Density-matrix bounds for BCl₂⁻ as its B–Cl bonds stretch, (8e, 7o)

The model geometry is C2v, with these bond lengths in Å: each B–Cl 1.92. Angle: Cl1–B–Cl2 102°. From there B–Cl1 and B–Cl2 are set to r = 1.6, 1.92, 2.3, 2.8, 3.3, 3.8 and 4.8 Å, the pieces moving rigidly. At each point H is the Coulomb Hamiltonian of 8 electrons in the 7 natural orbitals of a ¹A₁ CASSCF/cc-pVDZ solution, with 16 inner orbitals (7 a₁, 1 a₂, 1 b₁, 7 b₂) kept full. This finite model is defined by its integrals in double precision, and its lower bounds say nothing about the continuum.

Orbitals at 1.92 Å (C2v labels; main atomic weights):
1 (a₂): nonbonding π; Cl 3p 100%
2 (b₁): π(B–Cl); Cl 3p 92%, B 2p 8%
3 (a₁): σ(B–Cl); Cl 3p 72%, B 2p 14%
4 (a₁): on B; B 2s 64%, B 2p 32%
5 (b₁): B 2pπ
6 (b₂): σ*(B–Cl); B 2p 69%, Cl 3p 14%, non-valence 11%
7 (a₁): σ*(B–Cl); B 2p 44%, Cl 3p 24%, non-valence 10%

E(r) is H's lowest singlet eigenvalue, in millihartree (mEh) from −943.715 hartree. The correlation energy will mean its depth below the restricted Hartree–Fock solution of H that is reached from Φ, the closed-shell determinant of these orbitals with most weight in that state. How do the lower bounds hold up along this path, and do MP2 or coupled cluster fall below them?

Energy bounds are rounded outwards (lower ones down, upper ones up), and MP2, CCSD and CCSD(T) energies towards E. The bounds' gaps, and the percentages that follow, come from the printed numbers, and are rounded up where marked ≤.

⟨H⟩ is linear in the one- and two-electron density matrices (the moments), so its minimum under conditions that every state obeys is a lower bound, here certified in interval arithmetic. The minimizing moments are called the optimum. With annihilators a, occupations n = a†a and their total N, ⟨B†B⟩ ≥ 0 for any linear combination B of monomials aa (D), a†a† (Q) or a†a (G). For aaa (T1) or a†aa (T2), the three-electron terms cancel in ⟨B†B + BB†⟩ ≥ 0. The moments are spin-invariant, and obey the sum rules ⟨X(N − 8)⟩ = ⟨XS_z⟩ = 0 for X = 1 or a†a.

Full CI gives the trial state Ψ (¹A₁), which is numerically exact, so the gaps below are the lower bounds' own slack.
r | natural occupations | weight of Φ | correlation energy | E ≤
1.6 Å | 2.00 2.00 1.99 1.91 0.07 0.02 0.01 | 0.95 | 31.7 | 64.303
1.92 Å | 2.00 2.00 1.99 1.89 0.09 0.02 0.01 | 0.94 | 39.2 | −39.248
2.3 Å | 2.00 2.00 1.99 1.87 0.08 0.03 0.02 | 0.93 | 45.6 | −24.134
2.8 Å | 2.00 2.00 2.00 1.86 0.07 0.04 0.04 | 0.93 | 50.0 | 29.121
3.3 Å | 2.00 2.00 2.00 1.85 0.06 0.05 0.05 | 0.92 | 52.5 | 80.806
3.8 Å | 2.00 2.00 2.00 1.84 0.06 0.05 0.05 | 0.92 | 54.0 | 122.879
4.8 Å | 2.00 2.00 2.00 1.84 0.06 0.05 0.05 | 0.92 | 55.3 | 180.103

Lower bounds, with each gap as a share of the correlation energy:
r | DQ | DQG | DQG+T1 | DQG+T1+T2
1.6 Å | 34.4 (94%) | 62.305 (6.3%) | 63.669 (2.0%) | 64.281 (0.069%)
1.92 Å | −67.5 (72%) | −41.67 (6.2%) | −40.053 (2.1%) | −39.282 (0.087%)
2.3 Å | −47.7 (52%) | −26.51 (5.2%) | −25.148 (2.2%) | −24.160 (0.057%)
2.8 Å | 12.69 (33%) | 27.742 (2.8%) | 28.438 (1.4%) | 29.105 (0.032%)
3.3 Å | 62.35 (35%) | 80.345 (0.88%) | 80.475 (0.63%) | 80.799 (0.013%)
3.8 Å | 95.5 (51%) | 122.632 (0.46%) | 122.677 (0.37%) | 122.876 (0.0056%)
4.8 Å | 125.7 (98%) | 178.667 (2.6%) | 179.366 (1.3%) | 180.101 (≤ 0.0037%)
mean seconds | 0.03 | 0.06 | 0.1 | 0.6

Next is the DQG optimum, uncertified. An eigenvalue is the least value of a condition's mean square over B with coefficients of norm 1 (– if above −10⁻⁵).
r | DQG gap | largest difference from Ψ's occupations | T1 eigenvalue | T2 eigenvalue | gap closed by T1
1.6 Å | 1.998 | 0.0017 | −0.0019 | −0.0038 | 68%
1.92 Å | 2.422 | 0.0028 | −0.0033 | −0.0052 | 67%
2.3 Å | 2.376 | 0.0049 | −0.0043 | −0.0059 | 57%
2.8 Å | 1.379 | 0.0055 | −0.0039 | −0.0060 | 50%
3.3 Å | 0.461 | 0.0034 | −0.0014 | −0.0031 | 28%
3.8 Å | 0.247 | 0.012 | −0.0035 | −0.0080 | 18%
4.8 Å | 1.436 | 0.037 | −0.0065 | −0.017 | 49%

At 1.92 Å, where the DQG gap is largest in mEh, Ψ has the leading weights |2222000⟩ 0.938, |2220200⟩ 0.042, |2220020⟩ 0.012 (digits are occupations of that point's natural orbitals, in order). The DQG optimum violates T1, for example on orbitals 4 [on B], 5 [B 2pπ] and 6 [σ*(B–Cl)]. Take B₁ = a₆↑a₅↓a₅↑ and B₂ = a₆↑a₄↓a₄↑ (braces are anticommutators).
rounded mean of | Ψ | DQG
{B₁†, B₁} = n₅↑n₅↓n₆↑ + (1−n₅↑)(1−n₅↓)(1−n₆↑) = 1 − n₅↑ − n₅↓ − n₆↑ + n₅↑n₅↓ + n₅↑n₆↑ + n₅↓n₆↑ | 0.9424 | 0.9407
{B₂†, B₂} = n₄↑n₄↓n₆↑ + (1−n₄↑)(1−n₄↓)(1−n₆↑) | 0.0430 | 0.0415
{B₁†, B₂} = [n₆↑ + (1−n₆↑)]a†₅↑a†₅↓a₄↓a₄↑ = a†₅↑a†₅↓a₄↓a₄↑ | −0.2004 | −0.2000
In the last column the cross term's size exceeds the Cauchy–Schwarz limit √(0.9407×0.0415) = 0.1976. For B = B₁ + 5B₂, ⟨B†B + BB†⟩ = 0.9407 + 25×0.0415 − 10×0.2000 = −0.0218, against 0.0134 in Ψ. Alone, this 2×2 block gives E ≥ −41.60, closing 2.9% of the gap.

That optimum also violates T2, for example on orbitals 3 [σ(B–Cl)] and 6, 7 [σ*(B–Cl)]. Take B₁ = a†₇↓a₆↓a₃↑ and B₂ = a†₆↑a₇↑a₃↑.
rounded mean of | Ψ | DQG
{B₁†, B₁} = n₃↑n₆↓(1−n₇↓) + (1−n₃↑)(1−n₆↓)n₇↓ = n₇↓ + n₃↑n₆↓ − n₃↑n₇↓ − n₆↓n₇↓ | 0.0161 | 0.0125
{B₂†, B₂} = n₃↑(1−n₆↑)n₇↑ + (1−n₃↑)n₆↑(1−n₇↑) | 0.0008 | 0.0001
{B₁†, B₂} = [n₃↑ + (1−n₃↑)]a†₆↑a†₆↓a₇↓a₇↑ = a†₆↑a†₆↓a₇↓a₇↑ | 0.0021 | 0.0041
In the last column the cross term's size exceeds the Cauchy–Schwarz limit √(0.0125×0.0001) = 0.0011. For B = B₁ − 2B₂, ⟨B†B + BB†⟩ = 0.0125 + 4×0.0001 − 4×0.0041 = −0.0035, against 0.0109 in Ψ. Alone, this 2×2 block gives E ≥ −41.60, closing 2.9% of the gap.

At 4.8 Å, Ψ has the leading weights |2222000⟩ 0.920, |2220200⟩ 0.028, |2220002⟩ 0.026. The DQG optimum violates T1, for example on orbitals 4 [B 2s], 5 [B 2pπ] and 6, 7 [B 2p]. Take B₁ = a₇↓a₇↑a₅↑, B₂ = a₆↓a₆↑a₅↑ and B₃ = a₅↑a₄↓a₄↑.
rounded mean of | Ψ | DQG
{B₁†, B₁} = n₅↑n₇↑n₇↓ + (1−n₅↑)(1−n₇↑)(1−n₇↓) = 1 − n₅↑ − n₇↑ − n₇↓ + n₅↑n₇↑ + n₅↑n₇↓ + n₇↑n₇↓ | 0.9459 | 0.9409
{B₂†, B₂} = n₅↑n₆↑n₆↓ + (1−n₅↑)(1−n₆↑)(1−n₆↓) | 0.9457 | 0.9339
{B₃†, B₃} = n₄↑n₄↓n₅↑ + (1−n₄↑)(1−n₄↓)(1−n₅↑) | 0.0511 | 0.0471
{B₁†, B₂} = [n₅↑ + (1−n₅↑)]a†₇↑a†₇↓a₆↓a₆↑ = a†₇↑a†₇↓a₆↓a₆↑ | 0.0257 | 0.0269
{B₁†, B₃} = [n₅↑ + (1−n₅↑)]a†₇↑a†₇↓a₄↓a₄↑ = a†₇↑a†₇↓a₄↓a₄↑ | −0.1537 | −0.1623
{B₂†, B₃} = [n₅↑ + (1−n₅↑)]a†₆↑a†₆↓a₄↓a₄↑ = a†₆↑a†₆↓a₄↓a₄↑ | −0.1529 | −0.1573
For B = B₁ + B₂ + 5B₃, the last column gives ⟨B†B + BB†⟩ = 0.9409 + 0.9339 + 25×0.0471 + 2×0.0269 − 10×0.1623 − 10×0.1573 = −0.0899, against 0.1545 in Ψ. Alone, this 3×3 block, the better of two tried, gives E ≥ 178.757, closing 6.3% of the gap.

MP2, CCSD (iterated from the CISD amplitudes) and CCSD(T) are floating-point values for the same H, on the restricted Hartree–Fock solution that Φ relaxes to. A value below a lower bound is marked with the first rung that shows it. Unmarked values lie above E.
r | HOMO–LUMO gap (hartree) | MP2 | CCSD | CCSD(T)
1.6 Å | 0.48 | 77.6 | 64.377 | 64.321
1.92 Å | 0.48 | −21.5 | −39.053 | −39.200
2.3 Å | 0.48 | −3.3 | −23.84 | −24.058
2.8 Å | 0.43 | 52.8 | 29.277 | 29.131
3.3 Å | 0.35 | 106.3 | 80.851 | 80.794 < DQG+T1+T2
3.8 Å | 0.28 | 149.4 | 122.895 | 122.869 < DQG+T1+T2
4.8 Å | 0.19 | 207.2 | 180.110 | 180.093 < DQG+T1+T2
CCSD(T) is below this H's exact energy at 3.3 Å, 3.8 Å and 4.8 Å, at 4.8 Å by at least 180.101 − 180.093 = 0.008 mEh (0.014% of the correlation energy).

One point's lower bound and another's upper bound enclose E(4.8 Å) − E(1.92 Å), which the trial energies put at 219.351.
conditions | at least | at most | width over that
DQG | 178.667 − (−39.248) = 217.915 | 180.103 − (−41.67) = 221.773 | 1.8%
DQG+T1 | 179.366 − (−39.248) = 218.614 | 180.103 − (−40.053) = 220.156 | 0.70%
DQG+T1+T2 | 180.101 − (−39.248) = 219.349 | 180.103 − (−39.282) = 219.385 | 0.016%
DQG proves that 1.92 Å is the lowest of these points in this orbital space, whereas DQ cannot rule out 2.3 Å.